Is the CCSD density matrix that of any state? Malonaldehyde enol (C₃H₄O₂) with C2–C3 at 2.4 Å, (8e, 8o)

The model geometry is planar Cs, with these bond lengths in Å: C1–O1 1.31; C1–C2 1.36; C2–C3 1.43; C3–O2 1.23; O1–H1 1.00; C1–H2 1.09; C2–H3 1.07; C3–H4 1.10. Angles: O1–C1–C2 124°, C3–C2–C1 120°, O2–C3–C2 124°, H2–C1–C2 122°, H3–C2–C1 121°, H1–O1–C1 107°, H4–C3–C2 116°. Dihedrals: O1–C1–C2–C3 0°, O2–C3–C2–C1 0°, H1–O1–C1–C2 0°. From there C2–C3 is set to 2.4 Å, the pieces moving rigidly. H is the Coulomb Hamiltonian of 8 electrons in the 8 natural orbitals of a ¹A′ CASSCF/6-31G solution, with 15 inner orbitals (14 a′, 1 a″) kept full. This finite model is defined by its integrals in double precision, and its lower bounds say nothing about the continuum.

Orbitals (Cs labels; main atomic weights):
1 (a′): σ(C1–H2); H2 1s 42%, C1 2p 40%
2 (a″): π(C–C); C2 2p 41%, C1 2p 27%, O2 2p 16%
3 (a″): π(C3–O2); O2 2p 46%, C3 2p 24%
4 (a′): σ(C2–C3); C2 2p 38%, C3 2p 33%
5 (a′): σ*(C2–C3); C2 2p 37%, C3 2p 29%, C3 2s 13%
6 (a″): π*(C3–O2); C3 2p 45%, O2 2p 28%
7 (a″): π*(C–C); C1 2p 36%, C2 2p 34%
8 (a′): σ*(C1–H2); H2 1s 54%, C1 2p 24%

The determinant Φ with occupations |22220000⟩ lies at −265.3316 hartree. E is H's lowest singlet eigenvalue, in millihartree (mEh) from there, and −E will be called the correlation energy. Which positivity conditions do the CCSD moments break, and does that take the CCSD energy below E?

Energy bounds are rounded outwards (lower ones down, upper ones up), and the Hartree–Fock, MP2, CCSD and CCSD(T) energies towards E. The bounds' gaps, and the percentages that follow, come from the printed numbers.

⟨H⟩ is linear in the one- and two-electron density matrices (the moments), so its minimum under conditions that every state obeys is a lower bound, here certified in interval arithmetic. The minimizing moments are called the optimum. With annihilators a, occupations n = a†a and their total N, ⟨B†B⟩ ≥ 0 for any linear combination B of monomials aa (D), a†a† (Q) or a†a (G). For aaa (T1) or a†aa (T2), the three-electron terms cancel in ⟨B†B + BB†⟩ ≥ 0. The moments are spin-invariant, and obey the sum rules ⟨X(N − 8)⟩ = ⟨XS_z⟩ = 0 for X = 1 or a†a.

Full CI (900 ¹A′ functions) gives a state Ψ with the leading weights |22220000⟩ 0.805, |22202000⟩ 0.080, |21120110⟩ 0.024, |22020200⟩ 0.017, |20220020⟩ 0.012, |21211010⟩ 0.0079. Ψ proves E ≤ −152.666 and is numerically exact, so a lower bound's gap to that is its own slack. MP2, CCSD (iterated from the CISD amplitudes) and CCSD(T) are floating-point values for the same H, on the restricted Hartree–Fock solution that Φ relaxes to. Its HOMO–LUMO gap is 0.47 hartree. In mEh from Φ, it lies at −1.272, MP2 at −88.934, CCSD at −152.154 and CCSD(T) at −152.650.

The CCSD moments are symmetrized matrix elements between its left (Λ) and right states. They obey the sum rules and give its energy, but since the two states differ, squares need not be positive. Like the optima, they are uncertified. In this selection, n with no arrow counts both spins, and S is an orbital's spin.
rounded mean of | Ψ | CCSD | DQG+T1+T2 | DQG
n₁ | 1.979 | 1.980 | 1.979 | 1.975
n₂ | 1.904 | 1.903 | 1.903 | 1.892
n₃ | 1.896 | 1.896 | 1.895 | 1.884
n₄ | 1.804 | 1.803 | 1.804 | 1.796
n₅ | 0.197 | 0.198 | 0.197 | 0.210
n₆ | 0.104 | 0.105 | 0.105 | 0.115
n₇ | 0.096 | 0.097 | 0.097 | 0.104
n₈ | 0.020 | 0.019 | 0.020 | 0.024
a†₅↑a†₅↓a₄↓a₄↑ | −0.284 | −0.284 | −0.283 | −0.290
a†₆↑a†₆↓a₃↓a₃↑ | −0.136 | −0.137 | −0.137 | −0.140
a†₇↑a†₇↓a₂↓a₂↑ | −0.116 | −0.118 | −0.115 | −0.113
S₂·S₃ | −0.026 | −0.028 | −0.026 | −0.026
S₆·S₇ | −0.024 | −0.026 | −0.024 | −0.024

An eigenvalue is the least value of a condition's mean square over B with coefficients of norm 1. For the CCSD moments:
condition | eigenvalue | its operator B
D | −0.00077 | 0.56 a₇↓a₅↑ − 0.56 a₇↑a₅↓ + 0.42 a₆↓a₅↑ − 0.42 a₆↑a₅↓ + …
Q | −0.00078 | 0.55 a†₂↑a†₄↓ − 0.55 a†₂↓a†₄↑ + 0.44 a†₃↑a†₄↓ − 0.44 a†₃↓a†₄↑ + …
G | −0.0015 | 0.44 a†₄↑a₅↑ + 0.44 a†₄↓a₅↓ − 0.42 a†₂↑a₇↑ − 0.42 a†₂↓a₇↓ − 0.30 a†₃↑a₆↑ + …
T1 | −0.00004 | 0.52 a₆↑a₅↑a₃↓ − 0.49 a₆↑a₅↓a₃↑ − 0.34 a₆↑a₅↑a₂↓ + 0.30 a₆↑a₅↓a₂↑ − 0.29 a₇↑a₅↑a₃↓ + …
T2 | −0.0029 | 0.50 n₅↑a₄↑ + 0.50 n₅↓a₄↑ − 0.41 a†₄↓a₅↓a₅↑ − 0.37 n₄↓a₄↑ + 0.14 a†₇↓a₅↓a₂↑ + …

CCSD violates D, for example on orbitals 4 [σ(C2–C3)] and 5 [σ*(C2–C3)]. Take B₁ = a₄↓a₄↑ and B₂ = a₅↓a₅↑.
rounded mean of | Ψ | CCSD
B₁†B₁ = n₄↑n₄↓ | 0.89445 | 0.89287
B₂†B₂ = n₅↑n₅↓ | 0.09044 | 0.08997
B₁†B₂ = a†₄↑a†₄↓a₅↓a₅↑ | −0.28360 | −0.28394
In the last column the cross term's size exceeds the Cauchy–Schwarz limit √(0.89287×0.08997) = 0.28343. For B = 4B₁ + 13B₂, ⟨B†B⟩ = 16×0.89287 + 169×0.08997 − 104×0.28394 = −0.03891, against 0.10116 in Ψ.

CCSD violates Q, for example on orbitals 4 [σ(C2–C3)] and 5 [σ*(C2–C3)]. Take B₁ = a†₅↑a†₅↓ and B₂ = a†₄↑a†₄↓.
rounded mean of | Ψ | CCSD
B₁†B₁ = (1−n₅↑)(1−n₅↓) = 1 − n₅↑ − n₅↓ + n₅↑n₅↓ | 0.89388 | 0.89241
B₂†B₂ = (1−n₄↑)(1−n₄↓) = 1 − n₄↑ − n₄↓ + n₄↑n₄↓ | 0.09035 | 0.08993
B₁†B₂ = a₅↓a₅↑a†₄↑a†₄↓ = a†₄↑a†₄↓a₅↓a₅↑ | −0.28360 | −0.28394
In the last column the cross term's size exceeds the Cauchy–Schwarz limit √(0.89241×0.08993) = 0.28329. For B = 4B₁ + 13B₂, ⟨B†B⟩ = 16×0.89241 + 169×0.08993 − 104×0.28394 = −0.05303, against 0.07683 in Ψ.

CCSD violates G, for example on orbitals 2 [π(C–C)], 4 [σ(C2–C3)], 5 [σ*(C2–C3)] and 7 [π*(C–C)]. Take B₁ = a†₅↓a₂↓ and B₂ = a†₄↑a₇↑.
rounded mean of | Ψ | CCSD
B₁†B₁ = n₂↓(1−n₅↓) = n₂↓ − n₂↓n₅↓ | 0.86056 | 0.85555
B₂†B₂ = (1−n₄↑)n₇↑ = n₇↑ − n₄↑n₇↑ | 0.00692 | 0.00269
B₁†B₂ = a†₂↓a₅↓a†₄↑a₇↑ = a†₂↓a†₄↑a₇↑a₅↓ | −0.04521 | −0.04899
In the last column the cross term's size exceeds the Cauchy–Schwarz limit √(0.85555×0.00269) = 0.04797. For B = B₁ + 16B₂, ⟨B†B⟩ = 0.85555 + 256×0.00269 − 32×0.04899 = −0.02349, against 1.18536 in Ψ.

The lower bounds L are:
conditions | L | gap over −E | seconds
DQ | −1562.146 | 923% | 0.3
DQG | −165.785 | 8.6% | 0.4
DQG+T1 | −155.523 | 1.9% | 1.2
DQG+T1+T2 | −153.154 | 0.32% | 8.1
Each comes with an identity ⟨H⟩ − L = a sum of squares, which holds for any moments that obey the sum rules. Split by condition, the certificates found give, in mEh:
certificate | moments | D | Q | G | T1 | T2 | rounding | ⟨H⟩ − L
DQ | Ψ | 664.357 | 745.123 | – | – | – | 0.000 | 1409.480
DQ | CCSD | 664.626 | 745.366 | – | – | – | 0.000 | 1409.992
DQG | Ψ | 1.688 | 1.503 | 9.926 | – | – | 0.002 | 13.119
DQG | CCSD | 1.593 | 1.552 | 10.486 | – | – | 0.000 | 13.631
DQG+T1 | Ψ | 0.206 | 0.123 | 1.333 | 1.194 | – | 0.001 | 2.857
DQG+T1 | CCSD | 0.015 | −0.055 | 1.980 | 1.429 | – | 0.000 | 3.369
DQG+T1+T2 | Ψ | 0.025 | 0.014 | 0.205 | 0.007 | 0.236 | 0.001 | 0.488
DQG+T1+T2 | CCSD | −0.014 | −0.017 | 0.524 | 0.010 | 0.497 | 0.000 | 1.000

CCSD is at least 0.512 mEh above E (about 0.34% of −E), although no state has its moments. CCSD(T) is at least 0.016 mEh above E (about 0.010% of −E). MP2 is at least 63.732 mEh above E (about 42% of −E).